Two electrons in Li₃H₃¹⁰⁺, with neighbouring nuclei 0.4 bohr apart

Nuclei of charges 3, 1, 3, 1, 3 and 1 are fixed in order round a regular hexagon of side 0.4 bohr. In atomic units and in the continuum, an electron has h = −∇²/2 − Σ Zₖ/rₖ. Bound the lowest level E of H = h₁ + h₂ + 1/r₁₂.

Final and intermediate bounds are rounded outwards (lower ones down, upper ones up). Gaps come from the printed bounds.

1. The united atom. Sharing the kinetic energy and the repulsion as 1/4, 1/12, 1/4, 1/12, 1/4, 1/12 makes H an average of ions of charge 12. Their bare ground state has ⟨r₁₂⟩ = 35/192, so Bazley's projection gives E ≥ −144 + min(192/35, 54) = −4848/35 ≥ −138.52.

2. The two lowest levels e₁ and e₂ of h. With K = (κ² − ∇²)/2, each 1/rₖ is K/κ on e^(−κrₖ) and at most K/(2κ) on its K-orthogonal complement (Coulomb Sturmians). In K's inner product their normalized overlap is S = (1 + κd)e^(−κd) at distance d. So h's nth level is at least −κ²/2 if Σ Zₖ + λₙ ≤ 2κ, where λₙ is the nth largest eigenvalue of SₖₗZₗ.
At κ = 7.71, S is at most 0.1870 (d = 0.4), 0.0304 (d = 0.4√3) and 0.0151 (d = 0.8), and λ₁ is at most the largest row sum with the weights 1, 0.5, 1, 0.5, 1, 0.5:
nuclei 1, 3 and 5: 3 + 0.1870 + 6·0.0304 + 0.5·0.0151 ≤ 3.377
nuclei 2, 4 and 6: 1 + (6·0.1870 + 0.0304 + 3·0.0151)/0.5 ≤ 3.396
As 12 + 3.396 ≤ 2·7.71, e₁ ≥ −7.71²/2 ≥ −29.73.
At κ = 7.63, S, rounded up by less than 0.001, is 0.192, 0.032 and 0.016, and by interlacing λ₂ is at most the largest absolute row sum after subtracting 0.031 from every S:
nuclei 1, 3 and 5: 3·0.969 + 2·0.161 + 6·0.001 + 0.016 = 3.251
nuclei 2, 4 and 6: 0.969 + 6·0.161 + 2·0.001 + 3·0.016 = 1.985
As 12 + 3.251 ≤ 2·7.63, e₂ ≥ −29.11. Without repulsion, E ≥ −2·29.73 = −59.46.

3. Projecting on the unknown orbital. With Δ = e₂ − e₁, the dipole sum rule limits each coordinate's variance in h's ground state to 1/(2Δ), so ⟨r₁₂⟩ ≤ √(3/Δ) for two electrons in it. Bazley's bound 2e₁ + min(√(Δ/3), Δ) rises with both levels, so their lower bounds may stand in.
E ≥ −2·29.73 + min(√(0.62/3), 0.62) ≥ −59.01.

4. A trial state. Put both electrons in (1 + s)e^(−s) at the centre of charge, with s = 4.8r. Its kinetic energy is (3/14)·4.8², its self-repulsion is (5373/12544)·4.8, and its potential is 4.8·v(s), with v = 1/s − (1/s + 19/14 + 5s/7 + s²/7)e^(−2s).
Charge 12 at distance 0.4: s = 1.92 and v ≥ 0.43967.
So E ≤ (3/7)·4.8² − 9.6·(12·0.43967) + (5373/12544)·4.8 ≤ −38.71.

Result: −59.01 ≤ E ≤ −38.71. Relative to the trial state's total binding, 38.71, the gaps are 258% (united atom), 53.6% (no repulsion) and 52.4% (sum rule). A Gaussian basis gives e₁ ≈ −21.65 and e₂ ≈ −15.57 (uncertified), with which step 3 would give −41.88.